Contact forces on a line: energy bounds for AAABC with masses 2 : 1 : 1

Particles on a continuous line, at zero total momentum, have H = Σpᵢ²/2mᵢ − Σgᵢⱼ δ(xᵢ − xⱼ), with ħ = 1, masses m_A = 2, m_B = 1 and m_C = 1, and couplings g_AA = 1, g_AB = 4, g_AC = 1 and g_BC = −1. Like particles are bosons. Bound the bottom E of the spectrum of AAABC, and test its stability.

Bounds given as decimals are rounded outwards (lower ones down, upper ones up), and decimal values of ε down. Percentages come from the printed numbers.

Pairs. If the kinetic energy is shared out as Σaᵢⱼpᵢⱼ², with pᵢⱼ conjugate to xᵢ − xⱼ, each attractive pair contributes at least −g²/4a. With μ the reduced mass, the naive a = 1/(8μ) drops the pairs' overall motion, and Hall and Post's a = (mᵢ + mⱼ)/(2μΣm) does not. Their optimized version also mixes spectators' momenta into each pᵢⱼ (particles are numbered alphabetically). Percentages are gaps to the best upper bound, relative to its size.
The attractive pairs AA, AB and AC get a = (1/8, 3/16, 3/16) and E ≥ 3 × (−2) + 3 × (−64/3) + 3 × (−4/3) = −74 (171%), or a = (1/4, 9/32, 9/32) and E ≥ 3 × (−1) + 3 × (−128/9) + 3 × (−8/9) = −145/3 (77%). With p₁₂ = (p₁ − p₂)/2, p₁₄ = (p₁ − p₄)/2 − (5/92)(p₂ + p₃) + (5/92)p₅ and p₁₅ = (p₁ − p₅)/2 + (121/344)(p₂ + p₃) + (131/344)p₄, the shares can be a = (0.12606, 0.48898, 0.23592), rounded down, and E ≥ −33.67 (24%).

Orderings. Cut space into the orderings of the particles, and split each contact's g into shares y and y′ for the two orderings that meet there. In one ordering, give the particles numbers u that step up by y from left to right. Completing the squares |∂ᵢΨ + 2mᵢuᵢΨ|², with Σmu shifted to 0, absorbs those shares and leaves the energy ε = −2[Σmu² − (Σmu)²/Σm], so E ≥ min ε. One choice is y = g/2. Another is Barta's, 2mᵢuᵢ = −∂ᵢ ln ψ for ψ = exp(−Σκᵢⱼ|xᵢ − xⱼ|) with κ = μg, and then ε is ψ's local energy. Mirror images are counted together.
Here κ = 1 (AA), 8/3 (AB), 2/3 (AC) and −1/2 (BC).
ordering | ε for y = g/2 | 2mu from ψ | its ε
AAABC | −279/16 | −16/3, −10/3, −4/3, 17/2, 3/2 | −571/12
AAACB | −63/16 | −16/3, −10/3, −4/3, 5/2, 15/2 | −499/12
AABAC | −1087/16 | −16/3, −10/3, 19/6, 4, 3/2 | −721/36
AABCA | −303/16 | −16/3, −10/3, 19/6, 1/6, 16/3 | −793/36
AACAB | −295/16 | −16/3, −10/3, 7/6, 0, 15/2 | −1393/36
AACBA | −231/16 | −16/3, −10/3, 7/6, 13/6, 16/3 | −721/36
ABAAC | −59 | −16/3, −13/6, 2, 4, 3/2 | −187/12
ABACA | −999/16 | −16/3, −13/6, 2, 1/6, 16/3 | −211/12
ACAAB | −71/4 | −16/3, −1/6, −2, 0, 15/2 | −145/4
BAAAC | −255/16 | −15/2, 0, 2, 4, 3/2 | −137/4
Halving is limited by AABAC, where u = (0, 1/2, 5/2, 9/2, 5) and E ≥ −2[289/4 − (35/2)²/8] = −1087/16 (149%). Barta's choice is limited by AAABC, and gives E ≥ −571/12 (75%).

Best shares. Maximizing min ε, with y + y′ ≥ g at each contact, is a convex problem, whose solution is rounded here. The last column compares its multipliers with the orderings' probabilities in the best one-term trial state, each rounded so that they add up to 1.
ordering | y | ε | probability
AAABC | 0.5, 0.5, 3.35, −2.72 | −28.00 | 0.191 / 0.143
AAACB | 0.5, 0.5, 1.41, 1.72 | −27.98 | 0.033 / 0.033
AABAC | 0.5, 2.02, 0.65, −0.69 | −28.13 | 0.171 / 0.195
AABCA | 0.5, 2.46, −1.51, 1.69 | −28.01 | 0.048 / 0.052
AACAB | 0.5, 1.23, −0.41, 3.02 | −28.06 | 0.041 / 0.035
AACBA | 0.5, 1.34, 0.51, 0.98 | −28.07 | 0.035 / 0.041
ABAAC | 0.7, 1.98, 0.5, −0.37 | −27.97 | 0.176 / 0.212
ABACA | 0.94, 1.54, −0.34, 1.37 | −28.11 | 0.049 / 0.056
ACAAB | 1.18, −0.23, 0.5, 3.06 | −27.98 | 0.057 / 0.049
BAAAC | 3.3, 0.5, 0.5, −0.18 | −28.06 | 0.199 / 0.184
So E ≥ −28.13, and with six decimals in y, E ≥ −28.04 (2.9%, 0.1 s).

Upper bounds. The state exp(−Σ c × gap between neighbours) is continuous if each rate c depends only on the two groups that the gap separates, and an ordering then has weight Π1/c, as does its mirror image.
Barta's ψ has c = 16/3 (A|AABC), 15/2 (B|AAAC), 3/2 (C|AAAB), 26/3 (AA|ABC), 15/2 (AB|AAC), 11/2 (AC|AAB) and 10 (BC|AAA), and the weighted mean of its ε gives E ≤ −26.31. Rates (6, 6.9, 1.6, 8.9, 8.2, 6.4, 8.7) give −27.06, and a sum of six such terms gives −27.26 (6.1 s).

Result. The same method bounds the fragments, whose energies are the break-up thresholds. For the whole cluster, −28.04 ≤ E ≤ −27.26. The thresholds obey E(AAAB) ≥ −26.62, E(AABC) ≥ −14.63, E(AAB) + E(AC) ≥ −14.48 and E(AAC) + E(AB) ≥ −6.89, and the rest are no lower than the last, so AAABC is stable by at least 0.64.